A Delsarte–Yudin test of the tensor product of simplices with 3 and 3 vertices with all antipodes as a ground state of 1/r² on S³

N = 18 classical particles lie on the unit sphere in ℝ⁴, and r is the chord between two. The energy E sums 1/r² over all 153 pairs, and E₀ is its minimum. The candidate is the tensor products of unit vectors to the vertices of regular simplices of 3 and 3 points, together with their negatives.

Bounds are rounded outwards (lower ones down, upper ones up). Unlike other decimals, differences from a bound (also as percentages) use its printed value, and shares of the slack are rounded so that they add up.

Inner products multiply. Changing a factor contributes −1/2 and −1/2 respectively, in 2 and 2 ways. The negatives repeat each count with the opposite sign.

With t = x·y = 1 − r²/2, a pair has f(t) = 1/(2 − 2t). The zonal polynomials of S³ are P₁ = t, P₂ = (4t² − 1)/3, P₃ = 2t³ − t, P₄ = (16t⁴ − 12t² + 1)/5, P₅ = (16t⁵ − 16t³ + 3t)/3, … Decimals are calculated from unrounded values, and then rounded.
t | partners n | f | P₂ | P₃ | P₄ | P₅
−1 | 1 | 1/4 | 1 | −1 | 1 | −1
−1/2 | 4 | 1/3 | 0 | 1/4 | −1/5 | 0
−1/4 | 4 | 2/5 | −1/4 | 7/32 | 1/16 | −11/64
1/4 | 4 | 2/3 | −1/4 | −7/32 | 1/16 | 11/64
1/2 | 4 | 1 | 0 | −1/4 | −1/5 | 0
So E/N = ½ Σ n f = 197/40. The candidate's structure factors S_k = 1 + Σ n P_k are S₁ = 0, S₂ = 0, S₃ = 0, S₄ = 9/10, S₅ = 0, so it's a 3-design. Any configuration's S_k are sums of squares, and for h = Σ c_k P_k,
2E/N = 18c₀ − h(1) + Σ n (f − h) + Σ_(k≥1) c_k S_k.
A bound needs h ≤ f and c₁, c₂, … ≥ 0.

In an ideal 4-design, the 17 partners would have Σt = −1, Σt² = 7/2, Σt³ = −1, Σt⁴ = 5/4. Radau quadrature puts them at −1 and the roots of 30t² + 2t − 5, that is at −1, −0.4429, 0.3763, with weights 0.78, 7.71, 8.5. Let h touch f nearby. The divided differences of f at −1, −1/2, −1/2, 1/3, 1/3 are
order 0: 1/4, 1/3, 1/3, 3/4, 3/4
order 1: 1/6, 2/9, 1/2, 9/8
order 2: 1/9, 1/3, 3/4
order 3: 1/6, 1/2
order 4: 1/4
Newton's products expand as
t + 1 = 1 + P₁
(t + 1)(t + 1/2) = 3/4 + (3/2) P₁ + (3/4) P₂
(t + 1)(t + 1/2)² = 3/4 + (7/4) P₁ + (3/2) P₂ + (1/2) P₃
(t + 1)(t + 1/2)²(t − 1/3) = 3/16 + (2/3) P₁ + P₂ + (5/6) P₃ + (5/16) P₄
So h = 43/64 + (19/24) P₁ + (7/12) P₂ + (7/24) P₃ + (5/64) P₄. The slack f − h = (1/4)(t + 1)(t + 1/2)²(t − 1/3)²/(1 − t) is nonnegative on [−1, 1). Hence E₀/N ≥ (18c₀ − h(1))/2 = (18 × 43/64 − 29/12)/2, and
4.8385 ≤ E₀/N ≤ 4.9250.

These bounds differ by 0.0865, which is 2.4% of the 3.57 saved over random positions. Of the slack, 7.4% comes from t = −1/4, 3.8% from t = 1/4, 48.2% from t = 1/2 and 40.6% from S₄. The candidate is not a ground state: numerical descent reaches a verified E/N ≤ 4.8676, which is below the candidate's E/N by 0.0574, or 66% of the gap. So 4.8385 ≤ E₀/N ≤ 4.8676.

Lower degrees give 4.01 (degree 1, contacts at −0.059), 4.49 (degree 2, contacts at −1, 0.156) and 4.79 (degree 3, contacts at −0.569, 0.338).